Weighted clusters for the transverse-field Ising ferromagnet on the dice lattice, h = 4

Spins 1/2 with Pauli matrices X, Y, Z sit on the infinite dice lattice (the dual of the tiling 3.6.3.6). Its 2D cell has three sites (A, B1, B2), and B1(1,0) is B1 shifted by (1,0) cells. Each cell's six bonds are equivalent, with J = −1: A–B1, A–B1(1,0), A–B1(0,1), A–B2, A–B2(−1,0), A–B2(0,−1).
H = Σ J ZᵢZⱼ − h Σ Xᵢ counts each bond once, with h = 4. Bound the ground-state energy per site, e.

Bounds are rounded outwards (lower ones down, upper ones up). Unless stated otherwise, gaps and percentages come from the printed numbers.

Let z be the mean of ⟨ZZ⟩ over the bonds and x(A), x(B) those of ⟨X⟩ over each letter's sites. Then e = −2z − (4/3)x(A) − (8/3)x(B). A site's X term anticommutes with its half of its bonds, of norm 3 at an A site and 1.5 at a B site. Their squares add, so e ≥ −(1/3)√(4² + 3²) − (2/3)√(4² + 1.5²) ≥ −4.5147.

Any state bounds e from above. These repeat a unit along the given cell vectors, perhaps with commuting or disjoint gates on top, so that interval arithmetic can evaluate them on the infinite lattice.
optimized unit | repeated by | e ≤
three unentangled spins | (1,0) (0,1) | −4.0061
three spins with 6 commuting gates exp(−iθSᶻSᶻ), one a bond, in local axes | (1,0) (0,1) | −4.1224
one 15-site cluster | (2,−3) (1,1) | −4.0914
one 12-site cluster joined by three 4-site gates | (2,0) (0,2) | −4.1285

For Anderson's cluster bound, spread one cell's total couplings, −6 for z, −4 for x(A) and −8 for x(B), over the matching terms in a cluster, to make an operator W. Averaged over its symmetry copies, ⟨W⟩ = 3e in the ground state, so e ≥ λ/3 for its lowest eigenvalue λ. The weights can be tuned, and other terms added with weights that cancel over equivalent places, since neither changes that average. These are six of 49 clusters tried with tuned weights, each the best trade-off of bound and simplicity in its size range, except III, picked as a weaker contrast:
I, B1 with its three neighbours and one further site: B1, A, A(−1,0), A(0,−1), B2(−1,−1)
II, B1 with its three neighbours and three further sites: B1, A, A(−1,0), A(0,−1), B2(−1,0), B2(0,−1), B2(−1,−1)
III, A with its six neighbours: A, B1, B2, B1(1,0), B1(0,1), B2(−1,0), B2(0,−1)
IV, A with its six neighbours and two further sites: A, B1, B2(−1,0), B2(0,−1), B2, B1(1,0), B1(0,1), A(−1,0), A(0,−1)
V, a bond with its seven neighbours and two further sites: A, B1, B2, B2(−1,0), B2(0,−1), A(−1,0), A(0,−1), B1(1,0), B1(0,1), A(1,0), A(0,1)
VI, A with its six neighbours and six further sites: A, B1, B2, B1(1,0), B1(0,1), B2(−1,0), B2(0,−1), A(1,0), A(−1,0), A(0,1), A(0,−1), A(1,−1), A(−1,1)

The table has certified lower bounds on e, with the number of free weights in brackets. The gap is from a row's best bound to the best trial state's energy, relative to that energy's magnitude, 4.1285.
cluster | sites | bonds | equal weights | tuned weights | added pair terms | added three-site terms | gap | seconds
I | 5 | 5 | −4.2514 | −4.2197 (4) | −4.2192 (11) | −4.2192 (27) | 2.2% | 0.2
II | 7 | 9 | −4.2219 | −4.1970 (2) | −4.1957 (4) | −4.1956 (11) | 1.6% | 0.4
III | 7 | 6 | −4.2132 | none free | none free | none free | 2.1% | 0.1
IV | 9 | 10 | −4.2495 | −4.1691 (9) | −4.1594 (46) | not run | 0.75% | 1
V | 11 | 14 | −4.2224 | −4.1592 (5) | −4.1489 (29) | −4.1489 (170) | 0.49% | 45
VI | 13 | 18 | −4.1957 | −4.1492 (2) | −4.1438 (7) | not run | 0.37% | 9
On VI, tuned weights close 69% of the gap from −4.1957 and added pair terms 8.0%.

Number the sites of V from 1 to 11. Each row's terms share its weight evenly.
for | terms | equal weight | mean in a ground state of that W | tuned weight
z | 1–2, 1–3 | −6/7 | 0.276 | −2
z | 1–4, 1–5, 1–8, 1–9 | −12/7 | 0.248 | −2.2
z | 2–6, 2–7, 3–10, 3–11 | −12/7 | 0.244 | −1.5
z | 4–6, 5–7, 8–10, 9–11 | −12/7 | 0.235 | −0.3
x(A) | 1 | −0.8 | 0.831 | −3.6
x(A) | 6, 7, 10, 11 | −3.2 | 0.942 | −0.4
x(B) | 2, 3 | −8/3 | 0.919 | −5.6
x(B) | 4, 5, 8, 9 | −16/3 | 0.947 | −2.4
Equal weights let x(A) be 0.831 on site 1 but 0.942 on the equivalent site 6. Tuning gives these two terms the weights −3.6 and −0.10, and both means become 0.918 in a mixture of the tuned W's lowest states. With these rounded weights, interval Cholesky factorization proves W ≥ −12.4778, so e ≥ −4.1593. The table's −4.1592 comes from a separate certificate, with the weights tuned to seven decimals.

That optimum still tells apart operators that the lattice makes equivalent. Added terms equalize the sets (a) and (b) in turn, each the best of up to four tried, using two of the 24 further free weights.
set | added terms | mean just before its turn | weight
(a) | Z₁Z₁₀, Z₁Z₁₁, Z₁Z₆, Z₁Z₇ | 0.129 | −0.15
(a) | Z₆Z₇, Z₁₀Z₁₁ | 0.306 | 0.15
(b) | Z₂Z₃ | 0.074 | −0.11
(b) | Z₄Z₈, Z₅Z₉ | 0.126 | 0.11
The eight earlier weights are now −1.94, −2.15, −1.75, −0.16, −3.79, −0.21, −6.19, −1.81. With this rounding, W ≥ −12.4585, so e ≥ −4.1529, a gain of 0.0064. With unrounded weights, the two steps bring 84% and 16% of the gain. The table's −4.1489 comes from a separate certificate, with all 29 free weights tuned to seven decimals.

The best lower bound is the table's entry for VI with added pair terms, whose certificate isn't printed. So −4.1438 ≤ e ≤ −4.1285, which is 0.1224 to 0.1377 below the unentangled state's −4.0061. Quantum Monte Carlo on 972 sites at temperature 1/10 gives an uncertified −4.1340 ± 0.0008.
uncertified mean | optimum of cluster VI | best trial state | difference × coefficient in e
z | 0.1738 | 0.1326 | 0.0824
x(A) | 0.9280 | 0.9497 | −0.0289
x(B) | 0.9596 | 0.9739 | −0.0381
The last column adds up to 0.0154, which differs from cluster VI's gap of 0.0153 owing to rounding.

Retuning cluster V, without added terms, at other values of h gives these bounds, beside its uncertified means:
h | e ≥ | z | x(A) | x(B)
1 | −2.1379 | 0.93 | 0.18 | 0.32
2 | −2.5469 | 0.72 | 0.42 | 0.61
3 | −3.2534 | 0.36 | 0.78 | 0.87
5 | −5.1185 | 0.13 | 0.96 | 0.98
6 | −6.0950 | 0.10 | 0.97 | 0.99
8 | −8.0685 | 0.07 | 0.99 | 0.99
Used as a trial state at another h, the original ground state has energy e + (−(1/3)x(A) − (2/3)x(B))(h − 4), which can't be below that row's bound. Since e ≤ −4.1285, h = 6 gives (1/3)x(A) + (2/3)x(B) ≤ (−6.0950 + 4.1285)/(−2) ≤ 0.984 and h = 3 gives (1/3)x(A) + (2/3)x(B) ≥ (−3.2534 + 4.1285)/1 ≥ 0.875.